Sharing the kinetic energy among the terms of the Cornell potential for bottom–charm mesons

In the continuum in three dimensions, H = −0.4∇² + V(r), in GeV and GeV⁻¹, for a reduced mass of 1.25, with V(r) = −0.6/r + 0.2r. Bound the lowest level E for ℓ = 0, ℓ = 1 and ℓ = 3 by splitting H into two one-term problems. Errors, in brackets, are relative to the kinetic energy.

Bounds are rounded outwards (lower ones down, upper ones up), and the scaled levels ε are rounded down. Errors come from the printed numbers.

Give each term a share x of T = −0.4∇². The lowest level of a sum is at least the sum of the lowest levels, which by scaling are 0.9ε/x for −0.6/r and 0.4·0.5^(2/3) x^(1/3) ε for 0.2r. Each ε is the level for coefficients of unit size. It depends on λ, where the centrifugal term is (λ² − ¼)/r². For −1/r, ε = −1/(1 + 2λ)². Validated node counts bound ε from below in the other cases. The best shares make ⟨T⟩ equal in the pieces' own ground states. Next, λ²/r² can have its own shares y, so that a piece's kinetic part is proportional to x(−d²/dr² − 1/(4r²)) + yλ²/r², and its own λ is λ√(y/x). The best y make the pieces agree on ⟨1/r²⟩ too. Moments are uncertified, as is a piece's slack, which is its energy in the true state minus its lowest level. Errors are measured from the middle of the true level's interval.

For ℓ = 0, λ = 0.5, and the true level has 0.086336 < E < 0.086337, ⟨T⟩ ≈ 0.449 and ⟨1/r²⟩ ≈ 2.04. With ε = −0.25 and 2.3381, equal shares give −0.4500 + 0.4676, or E ≥ 0.017 (15%), and ⟨T⟩ ≈ 0.900 and 0.312. Shares 0.709 and 0.291 give −0.3173 + 0.3904, or E ≥ 0.073 (3.0%), with ⟨T⟩ ≈ 0.448 and 0.447, and ⟨1/r²⟩ ≈ 2.24 and 1.61. With both kinds of share:
term | x | y | own λ | ε | level | ⟨1/r²⟩ | share of slack
−0.6/r | 0.6 | 0.827 | 0.58701 | −0.211579 | −0.31737 | 2.07 | 44%
0.2r | 0.4 | 0.173 | 0.32882 | 2.14155 | 0.39761 | 2.07 | 56%
This sums to E ≥ 0.0802 (1.4%), so y removes 54% of the error. The radial function exp(−½r/b) has ⟨H⟩ ≈ 0.1/b² − 0.3/b + 0.6b. At b = 0.465 that is 0.46248 − 0.64516 + 0.27900, so E ≤ 0.0964 (2.2%). The radial function exp(−½(r/b)^1.2) has ⟨H⟩ ≈ 0.1868093/b² − 0.4074556/b + 0.4179755b. At b = 0.644 that is 0.4504294 − 0.6326950 + 0.2691762, so E ≤ 0.08692 (0.13%).

For ℓ = 1, λ = 1.5, and the true level has 0.5809849 < E < 0.5809850, ⟨T⟩ ≈ 0.387 and ⟨1/r²⟩ ≈ 0.288. With ε = −0.0625 and 3.36125, equal shares give −0.1125 + 0.6723, or E ≥ 0.559 (5.7%), and ⟨T⟩ ≈ 0.225 and 0.448. Shares 0.381 and 0.619 give −0.14764 + 0.72183, or E ≥ 0.5741 (1.8%), with ⟨T⟩ ≈ 0.388 and 0.389, and ⟨1/r²⟩ ≈ 0.323 and 0.272. With both kinds of share:
term | x | y | own λ | ε | level | ⟨1/r²⟩
−0.6/r | 0.21 | 0.456 | 2.2104 | −0.0340318 | −0.145851 | 0.290
0.2r | 0.79 | 0.544 | 1.2447 | 3.11624 | 0.725905 | 0.290
This sums to E ≥ 0.58005 (0.24%), so y removes 86% of the error. The radial function r exp(−½(r/b)^1.5) has ⟨H⟩ ≈ 0.4859334/b² − 0.3249438/b + 0.4319408b. At b = 1.12 that is 0.3873831 − 0.2901284 + 0.4837737, so E ≤ 0.581029 (0.011%).

For ℓ = 3, λ = 3.5, and the true level has 1.1159482 < E < 1.1159483, ⟨T⟩ ≈ 0.480 and ⟨1/r²⟩ ≈ 0.0794. With ε = −0.015625 and 5.05092, equal shares give −0.0281 + 1.0102, or E ≥ 0.982 (28%), and ⟨T⟩ ≈ 0.0563 and 0.673. Shares 0.171 and 0.829 give −0.08224 + 1.19563, or E ≥ 1.1133 (0.55%), with ⟨T⟩ ≈ 0.481 and 0.481, and ⟨1/r²⟩ ≈ 0.0859 and 0.0785. With both kinds of share:
term | x | y | own λ | ε | level | ⟨1/r²⟩
−0.6/r | 0.072 | 0.191 | 5.7006 | −0.00650245 | −0.081281 | 0.0798
0.2r | 0.928 | 0.809 | 3.2679 | 4.87056 | 1.197112 | 0.0794
This sums to E ≥ 1.11583 (0.025%), so y removes 96% of the error. The radial function r³ exp(−½(r/b)^1.6) has ⟨H⟩ ≈ 0.9198297/b² − 0.2245814/b + 0.57661576b. At b = 1.38 that is 0.4830024 − 0.1627401 + 0.7957297, so E ≤ 1.115992 (0.0091%).